Quantum free energy of scalar vibrations on a three-dimensional net with coordination 5, 6 and 7 at T = 1/8

The infinite net has sites A, B and C in each cell (r₁,r₂,r₃). The bonds are A–A(0,1,0), A–A(0,0,1), A–B, A–C, A–C(0,−1,−1), B–B(0,1,0), B–B(0,0,1), B–C(−1,0,0), C–C(0,0,1) and their translates, where a bare letter means cell 0. Each site has one displacement u, with mass 4 on A and 1 on B, C. Bonds have energy ½κ(u − u′)², with κ = 1 on every bond. With ħ and Boltzmann's constant 1, bound W, the excess of the quantum over the classical free energy per mode.

Bounds are rounded outwards (lower ones down, upper ones up), and the gaps between them come from the printed numbers.

W is the mean of g = T ln(sinh y/y), y = 4√x, over the eigenvalues x = ω² of D, the matrix of force constants with each row divided by the mass of its site. As a sum of T ln(1 + x/ν²) over Matsubara frequencies ν, g(x) has derivatives of alternating sign. The absolute entries of D map the site weights (1, 2, 1) to (15/4, 22, 11), at most 11 times as much, so x ≤ 11.

Site A has four springs to mass 4 and three springs to mass 1, so Dᵢᵢ = 7/4 and (D²)ᵢᵢ = (7/4)² + 4×1/16 + 3×1/4 = 65/16.
Site B has one spring to mass 4 and five springs to mass 1, so Dᵢᵢ = 6 and (D²)ᵢᵢ = 6² + 1/4 + 5×1 = 165/4.
Site C has two springs to mass 4 and three springs to mass 1, so Dᵢᵢ = 5 and (D²)ᵢᵢ = 5² + 2×1/4 + 3×1 = 57/2.

For k = 0, 1, …, the moments mₖ = ⟨xᵏ⟩ begin 1, 17/4, 1181/48, 10637/64, 313871/256, 9825717/1024. The means of (11 − x)xᵏ begin 27/4, 1063/48, 20053/192, 154157/256, 3984607/1024.

A Gauss, Radau or Lobatto rule replaces the spectrum by a few weighted nodes with the same moments up to order K, fixing none, one or both ends of x's range as nodes. The others are the roots of a polynomial that is orthogonal under the weight which vanishes at those ends. The rule integrates a Hermite interpolant of g, whose remainder has one sign, so rules with a node at 0 give lower bounds and the others upper bounds.
K = 1: Lobatto gives (27/44) g(0) + (17/44) g(11), so W ≥ 0.482.
   Gauss gives g(17/4), so W ≤ 0.681.
K = 2: Radau gives (314/1181) g(0) + (867/1181) g(1181/204), so W ≥ 0.611.
   Radau gives 0.8745 g(1063/324) + (314/2501) g(11) ≈ 0.500 + 0.157, so W ≤ 0.657.
K = 3: Lobatto gives 0.1867 g(0) + 0.7473 g(4.716) + 0.06598 g(11) ≈ 0 + 0.545 + 0.082, so W ≥ 0.627.
   Gauss, from the roots of 3768x² − 35502x + 58175, gives 0.5887 g(2.112) + 0.4113 g(7.310) ≈ 0.2472 + 0.3980, so W ≤ 0.646.
K = 4: Radau, from the roots of 465400x² − 5167686x + 11716629, gives 0.1028 g(0) + 0.60239 g(3.1753) + 0.2948 g(7.928) ≈ 0 + 0.33663 + 0.30026, so W ≥ 0.6368.
   Radau, from the roots of 988648x² − 8071906x + 11185483, gives 0.4923 g(1.769) + 0.47905 g(6.3956) + 0.02867 g(11) ≈ 0.1819 + 0.4257 + 0.0358, so W ≤ 0.6434.
K = 5: Lobatto, from the roots of x² − 9.59106x + 18.0413, gives 0.06964 g(0) + 0.52941 g(2.5694) + 0.38225 g(7.0217) + 0.01870 g(11) ≈ 0 + 0.2555 + 0.3605 + 0.0233, so W ≥ 0.6393.
   Gauss, from the roots of 14456912x³ − 220502652x² + 929057340x − 925993647, gives 0.38698 g(1.4458) + 0.45432 g(5.0721) + 0.1587 g(8.734) ≈ 0.12315 + 0.34740 + 0.17176, so W ≤ 0.6424.

Gaps are relative to the last row's midpoint, W ≈ 0.642, and some odd K are skipped.
K | W ≥ | W ≤ | gap/W
6 | 0.6407 | 0.6421 | 0.22%
7 | 0.64113 | 0.64178 | 0.10%
8 | 0.64138 | 0.64171 | 0.051%
10 | 0.641524 | 0.641614 | 0.014%
12 | 0.641565 | 0.641592 | 0.0042%
14 | 0.6415766 | 0.6415847 | 0.0013%
16 | 0.6415799 | 0.6415826 | 0.00042%
These rules and 16 exact moments took 0.2 s. The Wigner–Kirkwood series begins 17/12 − 1181/270 + 85096/2835 − 1255484/4725 ≈ −238.7, with growing terms. Over a range of T, K = 8 gives:
T | W ≥ | W ≤
1/2 | 0.305055 | 0.305056
1/4 | 0.478211 | 0.478226
1/8 | 0.64138 | 0.64171
1/16 | 0.7650 | 0.7662
1/32 | 0.8480 | 0.8502

Doubling the mass of every C changes the moments to 1, 41/12, 833/48, 21491/192, 210399/256, …, and K = 16 then gives 0.5494338 ≤ W′ ≤ 0.5494366. The reduced isotopic partition-function ratio r per C has ln r = 3(W − W′)/T, so 2.21143 ≤ ln r ≤ 2.21158, where Bigeleisen and Mayer's first-order formula gives 6.67.